Low levels of the tanh-regularized Coulomb potential, bounded by tangent power laws

In the continuum in three dimensions, H = −½∇² + V(r) in atomic units, with V(r) = −tanh(0.5r)/r. A level (n,ℓ) has n radial nodes and angular momentum ℓ. Bound (0,0), (0,1), (1,0), (1,1), (2,0), (1,2), (0,4), (2,1) and (1,3), with errors relative to each level's binding energy.

Bounds are rounded outwards (lower ones down, upper ones up). Errors and gaps come from the printed numbers.

Here V′ = tanh(0.5r)/r² − (0.5 − 0.5 tanh²(0.5r))/r is positive, and V″ = 1/r² − tanh²(0.5r)/r² − 0.5 tanh³(0.5r)/r + (0.5/r − 2/r³) tanh(0.5r). If V is a convex function of h(r), each tangent c + a h lies below V and bounds every level from below, by min–max. Concavity gives upper bounds. Any contact radius t is valid. The tables round the best t, and give the tangent's a and c, the level in the potential a h, and the bound that results. Errors are measured from the middle of the node count's intervals, in the last table.

For h = −1/r, rV″ + 2V′ = 0.5(1 − tanh²(0.5r)) tanh(0.5r) is positive, so V is convex in h. Then a = −0.5t + tanh(0.5t) + 0.5t tanh²(0.5t) and c = 0.5(tanh²(0.5t) − 1). The Coulomb levels give E ≥ c − 0.5a²/N², with N = n + ℓ + 1. This is best where t³V′ = t(−0.5t + tanh(0.5t) + 0.5t tanh²(0.5t)) equals N².
level | N | t | a | c | level of a h | lower | error
(0,0) | 1 | 2.3 | 0.43678 | −0.16564 | −0.09539 | −0.262 | 23%
(0,1) | 2 | 4.5 | 0.88023 | −0.0217 | −0.0969 | −0.119 | 11%
(1,0) | 2 | 4.5 | 0.88023 | −0.02173 | −0.09685 | −0.1186 | 46%
(1,1) | 3 | 9 | 0.9975 | −0.00025 | −0.05528 | −0.0556 | 11%
(2,0) | 3 | 9 | 0.9975 | −0.00025 | −0.05528 | −0.0556 | 34%
(1,2) | 4 | 16 | 0.999996 | −0.0000002 | −0.0312498 | −0.03125 | 1.3%
(0,4) | 5 | 25 | 0.9999999993 | −0.00000000003 | −0.01999999997 | −0.02000000 | 0.0014%
(2,1) | 4 | 16 | 1.000 | −2×10⁻⁷ | −0.03125 | −0.0313 | 8.2%
(1,3) | 5 | 25 | 1.00000 | −3×10⁻¹¹ | −0.0200000 | −0.020001 | 0.075%

For h = r², rV″ − V′ = 1.5/r − 1.5 tanh²(0.5r)/r − 0.5 tanh³(0.5r) + (0.5 − 3/r²) tanh(0.5r) is negative, so V is concave in h. Then a = 0.25(−1 + 2 tanh(0.5t)/t + tanh²(0.5t))/t² and c = 0.25(1 − 6 tanh(0.5t)/t − tanh²(0.5t)). The oscillator gives E ≤ c + M√(0.5a), with M = 4n + 2ℓ + 3. This is best where t³V′ = t(−0.5t + tanh(0.5t) + 0.5t tanh²(0.5t)) equals 0.25M².
level | M | t | a | c | level of a h | upper | error
(0,0) | 3 | 3.3 | 0.009773 | −0.3879 | 0.2097 | −0.178 | 16%
(0,1) | 5 | 6.4 | 0.001861 | −0.2319 | 0.1525 | −0.079 | 27%
(1,0) | 7 | 12.3 | 0.00026866 | −0.12195 | 0.08113 | −0.0408 | 50%
(1,1) | 9 | 20 | 0.00006250 | −0.07500 | 0.05031 | −0.0246 | 51%
(2,0) | 11 | 30 | 0.00001852 | −0.05000 | 0.03347 | −0.0165 | 60%
(1,2) | 11 | 30 | 0.00001852 | −0.05000 | 0.03347 | −0.0165 | 47%
(0,4) | 11 | 30 | 0.00001852 | −0.05000 | 0.03347 | −0.0165 | 17%
(2,1) | 13 | 42 | 6.749×10⁻⁶ | −0.03571 | 0.02388 | −0.0118 | 59%
(1,3) | 13 | 42 | 6.749×10⁻⁶ | −0.03571 | 0.02388 | −0.0118 | 41%

A validated node count gives the true levels. They are shown with the gap between the best bounds above, the uncertified mean radius, and the local power 1 + rV″/V′ there:
level | E between | envelope gap | ⟨r⟩ | power
(0,0) | −0.2126 and −0.2125 | 40% | 3.30 | −0.01
(0,1) | −0.1077 and −0.1076 | 37% | 6.03 | −0.82
(1,0) | −0.08116 and −0.08115 | 96% | 9.09 | −0.98
(1,1) | −0.05019 and −0.05018 | 62% | 14.0 | −1.00
(2,0) | −0.04151 and −0.04150 | 94% | 18.0 | −1.00
(1,2) | −0.030860 and −0.030859 | 48% | 21.4 | −1.00
(0,4) | −0.01999972 and −0.01999971 | 18% | 27.5 | −1.00
(2,1) | −0.02894 and −0.02893 | 67% | 24.9 | −1.00
(1,3) | −0.0199860 and −0.0199859 | 41% | 31.5 | −1.00

Of the eight steps between these levels in order of energy, the envelopes prove (0,0) < (0,1). Convexity in −1/r itself (Baumgartner–Grosse–Martin) puts (1,0) above (0,1), (2,0) above (1,1), (2,1) above (1,2) and (1,3) above (0,4), in fact by 0.026, 0.0087, 0.0019 and 0.000014. Concavity in r² puts (2,0) below (1,2), (1,2) below (0,4) and (2,1) below (1,3), in fact by 0.011, 0.011 and 0.0089.